The one-dimensional soft-Coulomb model of [Li–H–H]⁺

Four electrons on a continuous line repel by w(r) = 1/√(r² + 1), in atomic units. Fixed nuclei of charges 3, 1 and 1 at x = −3.25, −0.75 and 3.25 attract each with v(x) = −3/√((x + 3.25)² + 1) − 1/√((x + 0.75)² + 1) − 1/√((x − 3.25)² + 1). E is the lowest singlet. Nuclear repulsion is not included.

Bounds, including those on v, orbital energies and Onsager's cost, are rounded outwards (lower ones down, upper ones up). Gaps and the percentage recovered come from the printed numbers.

Cutting the line at ±13 with Neumann conditions can only lower E, and v ≥ −0.449 outside. With one, two, three or four electrons out there, their repulsion dropped and the rest bounded as below, the energy is at least −6.247 − 0.449 = −6.696, −5.050 − 2 × 0.449 = −5.948, −2.902 − 3 × 0.449 = −4.249 or −4 × 0.449 = −1.796. So a lower bound for |x| < 13 holds on the whole line, up to −6.696.

At the nuclei, v(−3.25) = −3 − 1/√7.25 − 1/√43.25 = −3.523, v(−0.75) = −3/√7.25 − 1 − 1/√17 = −2.357 and v(3.25) = −3/√43.25 − 1/√17 − 1 = −1.699. Inside the cuts, orbitals 1 to 6 have energies of at least −2.902, −2.106, −1.630, −1.406, −1.145, −0.891. Dropping w gives E ≥ −2 × 2.902 − 2 × 2.106 = −10.016.

Onsager: w is positive definite, so the four electrons with countercharges 1.8, 1 and 0.6 at −3.25, −0.75 and 3.25 have energy ≥ 0, self-terms included. In place of their repulsion, v becomes −1.2/√((x + 3.25)² + 1) − 0.4/√((x − 3.25)² + 1), at a cost of ½(4 + 1.8² + 1² + 0.6²)w(0) + 1.8w(2.5) + 0.6w(4) + 1.08w(6.5) ≤ 5.279. The new levels inside the cuts give E ≥ −2 × 0.891 − 2 × 0.461 − 5.279 = −7.983, recovering 68% of w's effect (about 2.97).

A preliminary trial state gives E ≤ −7.04. Bazley's inequality w ≥ P[P(w + c)⁻¹P]⁻¹P − c holds for any projection P and shift c > 0. If P keeps the orbital products with energy under the cutoff −7.04 + 6c, all others stay at or above −7.04, and a finite matrix gives the bound. Projected singly, the pairs in the orbitals (1,1,2,2), even or odd under exchange, would trade means for harmonic means:
pair | number | ⟨w⟩ | 1/⟨1/(w + 0.1)⟩ − 0.1
(1,1) even | 1 | 0.778 | 0.727
(1,2) odd | 3 | 0.565 − 0.083 ≈ 0.482 | 0.438
(1,2) even | 1 | 0.565 + 0.083 ≈ 0.648 | 0.564
(2,2) even | 1 | 0.603 | 0.495
First order is about −10.016 + 0.778 + 3 × 0.482 + 0.648 + 0.603 ≈ −6.541. The cutoff −6.44 keeps 197 singlets and gives −7.061. The best trial state's main configurations in the first eight orbitals have these uncertified weights.
orbitals | energy | in that matrix's lowest state | in the best trial state
(1,1,2,4) | −2 × 2.902 − 2.106 − 1.406 = −9.316 | 0.5952 | 0.5916
(1,1,2,3) | −2 × 2.902 − 2.106 − 1.630 = −9.540 | 0.1758 | 0.1758
(1,1,2,2) | −2 × 2.902 − 2 × 2.106 = −10.016 | 0.0724 | 0.0726
(1,1,2,5) | −2 × 2.902 − 2.106 − 1.145 = −9.055 | 0.0462 | 0.0450
(1,1,3,4) | −2 × 2.902 − 1.630 − 1.406 = −8.840 | 0.0338 | 0.0350
(1,1,2,6) | −2 × 2.902 − 2.106 − 0.891 = −8.801 | 0.0135 | 0.0132
(1,2,3,4) | −2.902 − 2.106 − 1.630 − 1.406 = −8.044 | 0.0117 | 0.0125
all others | – | 0.0514 | 0.0543

Rayleigh–Ritz with walls at ±13 gives upper bounds, and gaps are relative to w's effect, 2.97.
c | cutoff | Neumann states | lower | upper | gap | time
0.1 | −6.44 | 197 | −7.061 | −7.047 | 0.47% | 0.11 s
0.3 | −5.24 | 645 | −7.0527 | −7.0481 | 0.15% | 0.42 s
So −7.0527 ≤ E ≤ −7.0481. The trial state has ⟨Σw⟩ ≈ 2.25 and largest natural occupations 1.991, 1.534, 0.459, 0.011, with 2.06, 1.03 and 0.91 electrons nearest to x = −3.25, −0.75 and 3.25.

Moving the three nuclei gives:
spacings | nuclear repulsion | that plus E
1.5, 3 | 3w(1.5) + w(3) + 3w(4.5) = 2.6311 | [−5.1074, −5.1025]
2, 3.5 | 3w(2) + w(3.5) + 3w(5.5) = 2.1530 | [−5.2034, −5.1987]
2.5, 4 | 3w(2.5) + w(4) + 3w(6.5) = 1.81288 | [−5.2399, −5.2352]
3, 4.5 | 3w(3) + w(4.5) + 3w(7.5) = 1.5621 | [−5.2557, −5.2480]
4, 5.5 | 3w(4) + w(5.5) + 3w(9.5) = 1.2205 | [−5.2590, −5.2509]